Band minimum with Rashba spin–orbit coupling and a Zeeman term, in a rectangular lattice with plane group p2gg

A spin-½ particle in the infinite plane has H = p² + 0.5 p₁σy − 0.5 p₂σx + 0.1 σz + V, where p₁ and p₂ are the components of −i∇ along ∇x and across it (on the side of ∇y), and

V = 1.5 C₁ + 0.6 C₂
C₁ = cos x cos y
C₂ = sin x sin 2y

The coordinates are the phases bᵢ·r of the cell's reciprocal basis, so ∇² = ∂x² + 1.5∂y², with energies in units of ħ²b₁²/2m. Reciprocal vectors G = (h, j) have integer entries, and |G|² = h² + 1.5j². Bound its least energy E₁ over all Bloch vectors.

Bounds are rounded outwards (lower ones down, upper ones up), and squared distances are rounded up. Percentages come from the printed numbers.

Term by term V ≥ −(1.5×1 + 0.6×1) = −2.1, and subdividing the cell proves V ≥ v = −1.51. First bound E₀, the least energy of p² + V, whose eigenfunction is positive and so fully symmetric.

function | t = p² | mean square
f₁ = 1 | 0 | 1
f₂ = cos x cos y | 2.5 | 1/4
f₃ = cos 2x | 4 | 1/2
f₄ = sin 2x sin y | 5.5 | 1/4
f₅ = cos 2y | 6 | 1/2
f₆ = sin x sin 2y | 7 | 1/4
f₇ = cos 2x cos 2y | 10 | 1/4
f₈ = sin 2x sin 3y | 17.5 | 1/4

C₁f₁ = f₂
C₂f₁ = f₆
Vf₁ = 1.5 f₂ + 0.6 f₆
C₁f₂ = (1/4) f₁ + (1/4) f₃ + (1/4) f₅ + (1/4) f₇
C₂f₂ = (1/4) f₄ + (1/4) f₈
Vf₂ = 0.375 f₁ + 0.375 f₃ + 0.15 f₄ + 0.375 f₅ + 0.375 f₇ + 0.15 f₈

Orthogonal to f₁ and f₂, p² + V ≥ t + v ≥ 4 − 1.51 = 2.49. So E = −0.237 is a lower bound if the Schur complement of p² + V − E on f₁ and f₂ is nonnegative. Each other function lowers that by at most the product of its couplings over t + v − E, which leaves [[a, b], [b, c]], with
a = 0.237 − 0.09/5.727 ≥ 0.2212
c = 0.68425 − 0.0703125/2.727 − 0.005625/4.227 − 0.0703125/4.727 − (9/256)/8.727 − 0.005625/16.227 ≥ 0.6378
b = 0.375
As a > 0 and ac ≥ b², E₀ ≥ −0.237. From above, f₁ + u f₂ has energy (0.75 u + 0.625 u²)/(1 + 0.25 u²), and u = −0.55 gives E₀ ≤ −0.207. More functions give −0.2288 ≤ E₀ ≤ −0.2287.

Without V the least energy is min [p² − √(0.25 p² + 0.01)] = −0.1025, so E₁ ≥ −1.613. Multiplying the minimizing spinor plane wave by that eigenfunction gives E₁ ≤ E₀ − 0.1025 ≤ −0.331. Completing squares, H = (p₁ + 0.25σy)² + (p₂ − 0.25σx)² − 0.125 + 0.1σz + V. A gauge field, even a matrix one, can't bring the kinetic energy below that of the spinor's modulus, so this diamagnetic inequality gives E₁ ≥ E₀ − 0.125 − 0.1 ≥ −0.454. Or give a share s of p² to the spin terms and the rest to V, and add the two parts' least energies. These rows include the best of s = 0.1, 0.2, …, 0.9:

s | spin part ≥ | lattice part ≥ | E₁ ≥
0.2 | −0.321 | −0.281 | −0.602
0.4 | −0.173 | −0.360 | −0.533
0.6 | −0.129 | −0.491 | −0.620

V's symmetries, with the spin turned to match and time reversed for each reflection, leave 1/4 of the zone, a quadrilateral with corners Γ = (0, 0), X = (1/2, 0), Y = (0, 1/2) and S = (1/2, 1/2). Keep 142 spinor waves, and use H ≥ p² − 0.5 |p| − 1.61 on the rest, with |p| ≥ |G| − max |k|, in a Schur complement at energy 0.7, to get a lower matrix. Cut the domain into cells, and let μ be the lower matrix's least eigenvalue at k, which is at most the lowest band there. For any point c, μ − |k − c|² is concave in k, so its least value at the corners bounds the whole cell. With rounded entries, eight triangles give E₁ ≥ −0.368:

corners | μ there | c | squared distance to c | least difference
Γ, (0, 1/4), (1/8, 1/8) | −0.349, −0.336, −0.347 | (0, 0.11) | 0.019, 0.030, 0.016 | −0.368
Γ, (1/4, 0), (1/8, 1/8) | −0.349, −0.344, −0.347 | (0.12, 0.02) | 0.015, 0.018, 0.017 | −0.364
(0, 1/4), Y, (1/4, 1/4) | −0.336, −0.232, −0.314 | (0.08, 0.25) | 0.007, 0.101, 0.029 | −0.343
(1/8, 1/8), (0, 1/4), (1/4, 1/4) | −0.347, −0.336, −0.314 | (0.08, 0.17) | 0.006, 0.016, 0.039 | −0.353
(1/8, 1/8), (1/4, 0), (1/4, 1/4) | −0.347, −0.344, −0.314 | (0.21, 0.09) | 0.010, 0.014, 0.040 | −0.358
(1/4, 0), X, (1/4, 1/4) | −0.344, −0.278, −0.314 | (0.25, 0.09) | 0.013, 0.075, 0.039 | −0.357
(1/4, 1/4), Y, S | −0.314, −0.232, −0.155 | (0.19, 0.31) | 0.009, 0.091, 0.151 | −0.323
(1/4, 1/4), X, S | −0.314, −0.278, −0.155 | (0.37, 0.17) | 0.024, 0.061, 0.181 | −0.339

Ritz's value at (7/64, 0), found by the bisection below, gives E₁ ≤ −0.349127. The slack is the distance to the best upper bound, as a share of E₀ − E₁ ≈ 0.120. Now bisect the worst cell repeatedly, each half keeping its parent's bound if that is better. Here the corner values and distances aren't rounded.

method | E₁ ≥ | slack | time
diamagnetic | −0.454 | 87% | –
sharing, s = 0.4 | −0.533 | 153% | –
two triangles | −0.424 | 62% | 40 ms
eight triangles | −0.366 | 14% | 0.2 s
30 triangles | −0.3510 | 1.6% | 0.9 s
120 triangles | −0.349179 | 0.043% | 3.7 s

So −0.349179 ≤ E₁ ≤ −0.349127. At Γ the band is at least −0.34861, so the minimum isn't there. The spin terms gain between 1.17 and 1.18 times what they do without V. At other couplings:

spin–orbit terms times | E₀ − E₁ | without V | a near-best k
0.5 | [0.104, 0.105] | 0.100 | (0, 0)
1 | [0.120, 0.121] | 0.103 | (0.11, 0)
1.5 | [0.192, 0.193] | 0.158 | (0.36, 0)